Inner projections for two anyons with statistics parameter 1/2 in a trap, with Rydberg-dressed repulsion

Two anyons in a plane gain the phase exp(iπα), α = 1/2, on exchange, and their wavefunction vanishes at contact. They have H = ½(p₁² + p₂² + r₁² + r₂²) + V in oscillator units, with V = 80/(64 + r⁶) at distance r. E is the lowest level with relative angular momentum −2 + α and an unexcited centre of mass.

Bounds are rounded outwards (lower ones down, upper ones up). Gaps come from the printed numbers.

Write the state as f(r) times the free r^(3/2) exp(−r²/4). On f, H = 7/2 + K + V, and means ⟨…⟩ have the weight r⁴ exp(−r²/2). Here Krᵏ = k rᵏ − k(k + 3) rᵏ⁻², so Kr² = −10 + 2r² and Kr³ = −18r + 3r³. Its levels are 0, 2, 4, … ⟨Krᵏ⟩ = 0 and ⟨r⟩ = μ = (8/3)√(2/π) ≈ 2.127692 give ⟨r²⟩ = 5, ⟨r³⟩ = 6μ, ⟨r⁴⟩ = 35, ⟨r⁵⟩ = 48μ, ⟨r⁶⟩ = 315, ⟨r⁷⟩ = 480μ, ⟨r⁸⟩ = 3465, ⟨r⁹⟩ = 5760μ, ⟨r¹⁰⟩ = 45045, ⟨r¹¹⟩ = 80640μ and ⟨r¹²⟩ = 675675.

Schwarz's inequality gives V ≥ |g⟩⟨g|/⟨g²/V⟩ for any g. Choosing g = (K − ε)f makes this weaker repulsion solvable: it lifts as many of K's levels above ε as the quadratic form G = ⟨fg⟩ + ⟨g²/V⟩ has negative directions. Try f = 1, with Kf = 0 and 1/V = (64 + r⁶)/80:
⟨(64 + r⁶)f²⟩ = ⟨64 + r⁶⟩ = 64 + 315 = 379.
So G = (379/80)ε² − ε, negative from 0 to 0.211. Hence E − 7/2 ≥ 0.211.

At ε = 0.508, one level must be lifted:
f = 1 + 0.14r² − 0.016r³
g = −1.908 + 0.288r + 0.20888r² − 0.039872r³
⟨fg⟩ ≈ ⟨−1.908 + 0.288r − 0.05824r² + 0.030976r³ + 0.0246352r⁴ − 0.00892416r⁵ + 0.000637952r⁶⟩ ≈ −1.0392
⟨g²/V⟩ ≈ ⟨2.912371 − 0.8792064r − 0.5713137r² + 0.2179731r³ + 0.01653167r⁴ − 0.01332554r⁵ + 0.04677762r⁶ − 0.0137376r⁷ − 0.008926776r⁸ + 0.00340583r⁹ + 0.0002583073r¹⁰ − 0.0002082116r¹¹ + 0.0000198722r¹²⟩ ≈ 1.0375.
G ≈ −0.0017 < 0, so E − 7/2 ≥ 0.508. Bazley's projection on 1, 2, 4, 8 and 16 of K's eigenfunctions gives 0.211, 0.410, 0.5169, 0.5214 and 0.52403.

Building f from the first n of 1, r², r³, …, with Rayleigh–Ritz in the same, encloses E − 7/2. Gaps are relative to V's shift of this level, about 0.524.
n | lower | upper | gap | time
2 | 0.41 | 0.53 | 23% | 7 ms
3 | 0.508 | 0.525 | 3.2% | 0.17 s
4 | 0.5152 | 0.5245 | 1.8% | 90 ms
6 | 0.5225 | 0.5242 | 0.32% | 20 ms
8 | 0.52330 | 0.52415 | 0.16% | 30 ms
12 | 0.524074 | 0.524144 | 0.013% | 70 ms
16 | 0.5241365 | 0.5241431 | 0.0013% | 0.12 s
24 | 0.52414291 | 0.52414303 | 2.3×10⁻⁵% | 0.30 s
So 4.02414291 ≤ E ≤ 4.02414303.